⁶⁰Ni in the p3/2–f5/2–p1/2–g9/2 shell model with a surface delta force, spin 2

⁶⁰Ni is modelled as four neutrons outside an inert ⁵⁶Ni core, in the finite basis of the orbits 1p3/2, 0f5/2, 1p1/2 and 0g9/2 at ε = 0, 0.8, 1.1 and 3.5 MeV. They interact only through the surface delta force −4πA δ(Ω₁₂), with all radial integrals set to 1 and A = 0.4 MeV. Bound E, the lowest of the 85 levels with spin I = 2 and either parity.

Bounds are rounded outwards (lower ones down, upper ones up). Gaps come from the printed numbers, and each set of other percentages is rounded to sum to 100%, counting any unlisted rest.

Some diagonal elements of the interaction V, in MeV:
p3/2–p3/2, J = 0, 2: −0.80, −0.16
p3/2–f5/2, J = 1…4: 0, −0.14, 0, −0.46
p3/2–p1/2, J = 1, 2: 0, −0.32
f5/2–f5/2, J = 0, 2, 4: −1.20, −0.27, −0.11
f5/2–p1/2, J = 2, 3: −0.48, 0
p1/2–p1/2, J = 0: −0.40
Between J = 0 pairs in p3/2, f5/2, p1/2, g9/2, V ≈ [−0.80, −0.98, −0.57, −1.26; −0.98, −1.20, −0.69, −1.55; −0.57, −0.69, −0.40, −0.89; −1.26, −1.55, −0.89, −2.00].

Average over all determinants of (p3/2)⁴. Pair counts times means of the unrounded V are 6·(−0.267) for p3/2–p3/2. With Σε = 0, this centroid, taken without regard to spin, is −1.60.

H is the sum over 6 pairs of V + (ε₁ + ε₂)/3, whose lowest eigenvalues are at least −3.341 (J = 0⁺), −1.181 (J = 2⁺), −0.326 (J = 4⁺) and 0.066 (J = 2⁺). So E ≥ 6·(−3.341) ≥ −20.05. By Yang's bound one pair state holds at most 4·20/(2·22) = 20/11 pairs, so filling the multiplets gives E ≥ (20/11)·(−3.341) + (46/11)·(−1.181) ≥ −11.02.

Minimizing ⟨H⟩ over two-body density matrices that obey necessary conditions gives a lower bound. Coupled to good angular momentum, the matrix has 65 entries, with ⟨I²⟩ = 6 (which fixes the spin only on average). D, Q and G require ⟨O†O⟩ ≥ 0 for O = aa, a†a† and a†a, and T1 and T2 require ⟨O†O + OO†⟩ ≥ 0 for a†a†a† and a†a†a, in blocks labelled by the rank and parity of O. Where a row's optimum clearly violates a block not yet imposed, one is named.
conditions | blocks, largest size | E ≥ | gap | violated eigenvalue | time
D | 13, 6 | −12.94 | 243% | G(1⁺): −0.61 | 30 ms
DQ | 26, 6 | −12.94 | 243% | G(1⁺): −0.61 | 60 ms
DG | 29, 9 | −4.05 | 40% | T2(1/2⁻): −0.036 | 80 ms
DQG | 42, 9 | −4.05 | 40% | T2(1/2⁻): −0.036 | 0.1 s
+T1 | 63, 16 | −4.05 | 40% | T2(1/2⁻): −0.036 | 0.2 s
+T2 | 88, 50 | −3.91 | 37% | – | 1 s
From above, diagonalization in the better parity sector (317 states, 30 ms) gives −2.27. So −3.91 ≤ E ≤ −2.27 MeV, with the lower bound from the +T2 row, whose own certificate isn't printed. Gaps to that upper bound are shares of 4.40 MeV, the depth of V's lowest eigenvalue.

In the trial state, the DQG certificate's squares make up its gap of 1.78 MeV (G 94%, D 6%). Of its 16 G blocks, these matter most. Listed, from unrounded values, are the lowest eigenvalue at the DQ optimum, the MeV lost if the block is dropped, its squares' value in the trial state, and the main transitions in its leading square.
block | eigenvalue | loss | value | transitions
(1⁺) | −0.61 | 1.5 | 0.28 | 59% g9/2→g9/2, 14% f5/2→p3/2, 11% f5/2→f5/2
(3⁺) | −0.61 | 0.34 | 0.52 | 91% g9/2→g9/2
(2⁻) | −0.23 | 0.076 | 0.10 | 87% g9/2→f5/2, 13% f5/2→g9/2
(3⁻) | −0.15 | 0.063 | 0.08 | 54% g9/2→p3/2, 37% g9/2→f5/2, 6% f5/2→g9/2
(2⁺) | −0.54 | 0.048 | 0.48 | 29% p1/2→p3/2, 28% f5/2→p3/2, 13% p1/2→f5/2
(4⁻) | −0.15 | 0.027 | 0.16 | 34% g9/2→p1/2, 27% g9/2→p3/2, 25% g9/2→f5/2

The orbits' occupations (uncertified), and the number of pairs in the fullest J = 0 state:
optimum | p3/2 | f5/2 | p1/2 | g9/2 | pairs
DQ | 1.22 | 1.41 | 0.47 | 0.89 | 4.49
DQG | 2.08 | 1.24 | 0.31 | 0.37 | 1.60
+T1 | 2.08 | 1.24 | 0.31 | 0.37 | 1.60
+T2 | 2.04 | 1.26 | 0.31 | 0.39 | 1.59
diagonalization | 1.76 | 1.47 | 0.59 | 0.18 | 0.67

The lowest level of each of these spins, with the same H, has these two lower bounds and upper bound:
I | DQG | +T2 | E ≤
0 | −4.22 | −4.15 | −4.13
2 | −4.05 | −3.91 | −2.27
4 | −3.55 | −3.20 | −1.71
6 | −2.51 | −1.96 | −0.04
8 | −0.70 | −0.09 | 2.67
10 | 1.75 | 2.47 | 3.42
Above the I = 0 level, I = 2 lies at 0.22 to 1.88, I = 4 lies at 0.93 to 2.44 and I = 6 lies at 2.17 to 4.11 MeV, and I = 8 and 10 lie above it too. A mixture of the I = 0 and 10 trial states has the same ⟨I²⟩ as I = 2 and an energy of at most −3.71, so no further positivity condition could lift that spin's bound above that energy.